A two-electron GaSb quantum dot in a magnetic field

Two electrons move in a continuous plane with ħω₀ = 3 meV of parabolic confinement and a perpendicular field of 1 T. GaSb is modelled by one band with m* = 0.041, dielectric constant 15.7 and |g*| = 9, taking 1 hartree = 27211.4 meV and μ_B = 0.057884 meV/T as exact. Is the ground state a singlet or a triplet?

Bounds on ε, on energies and on the fields at which levels change order are rounded outwards (lower ones down, upper ones up). Percentages come from the printed bounds.

In meV, ½ħω_c = 0.057884 × 1/0.041 = 1.41180, ħω = √(3² + 1.41180²) = 3.31560, and the effective hartree is 27211.4 × 0.041/15.7² = 4.52622. So the relative motion is p² + r²/4 + λ/r with λ = √(4.52622/3.31560) = 1.16839. If λ/r raises its lowest level of angular momentum m by ε, the energy is 3.31560(2 + m + ε) − 1.41180m, less 9 × 0.057884 × 1 = 0.52096 for the triplets of odd m. Only m ≥ 0 can win.

In the free state, Bazley gives ε ≥ min(λ/⟨r⟩, 2), and first order ε ≤ λ⟨r⟩/(2m + 1). The tangent 1/r ≥ 3/2a − r²/2a³ leaves an oscillator.
m | ⟨r⟩ | Bazley | a | tangent | first order
0 | √(π/2) | 0.932 | 1.7 | 1.0309 + 1(√0.5244 − 1), so 0.755 | 1.465
1 | (3/2)√(π/2) | 0.621 | 2.1 | 0.8346 + 2(√0.7477 − 1), so 0.563 | 0.733
2 | (15/8)√(π/2) | 0.497 | 2.5 | 0.7010 + 3(√0.8504 − 1), so 0.467 | 0.550

Now let f be that state times n powers of r. Rayleigh–Ritz gives upper bounds, and the inner projection λ/r ≥ λ|g⟩⟨g|r|g⟩⁻¹⟨g|, on the functions g = (free Hamiltonian − energy)f, gives lower ones.
m | at λ = 0 | simple bounds | n = 8
0 | 6.631 | [9.721, 11.489] | [10.39229, 10.39230]
1 | 8.014 | [10.073, 10.445] | [10.30697, 10.30698]
2 | 10.439 | [12.086, 12.263] | [12.21138, 12.21139]
The tangent at a = 2.9 puts m = 3 above 13.174 even with the Zeeman term, and rises by about 1.7 for each further m. So the ground state is the m = 1 triplet, with the m = 0 singlet 0.08531 to 0.08533 meV higher. Of the listed m, the simple bounds would leave m = 0 and 1 open.

The first five m have these energies at other fields, where a higher m may lie lower.
B (T) | ħω | λ | m = 0 | m = 1 | m = 2 | m = 3 | m = 4
0 | √(9 + 0²) = 3.000 | 1.228 | [9.541, 9.542] | [11.175, 11.176] | [13.683, 13.684] | [16.418, 16.419] | [19.248, 19.249]
0.25 | √(9 + 0.3530²) = 3.021 | 1.224 | [9.597, 9.598] | [10.761, 10.762] | [13.066, 13.067] | [15.338, 15.339] | [17.964, 17.965]
0.5 | √(9 + 0.7059²) = 3.082 | 1.212 | [9.763, 9.764] | [10.485, 10.486] | [12.623, 12.624] | [14.470, 14.471] | [16.933, 16.934]
1.5 | √(9 + 2.118²) = 3.672 | 1.110 | [11.342, 11.343] | [10.536, 10.537] | [12.321, 12.322] | [12.798, 12.799] | [14.944, 14.945]
2 | √(9 + 2.824²) = 4.120 | 1.048 | [12.520, 12.521] | [11.063, 11.064] | [12.813, 12.814] | [12.753, 12.754] | [14.889, 14.890]
3 | √(9 + 4.23541²) = 5.19025 | 0.9338 | [15.286, 15.287] | [12.672, 12.673] | [14.519, 14.520] | [13.556, 13.557] | [15.846, 15.847]

These selected pairs of levels provably change order:
m | n | between (T) | width/upper end | time
0 and 1 | 2 | 0.9424 and 0.9464 | 0.42% | 0.26 s
0 and 1 | 3 | 0.94421 and 0.94434 | 0.014% | 0.25 s
0 and 1 | 4 | 0.94426 and 0.94428 | 0.0021% | 0.23 s
1 and 3 | 8 | 4.86189 and 4.86190 | 0.00021% | 0.34 s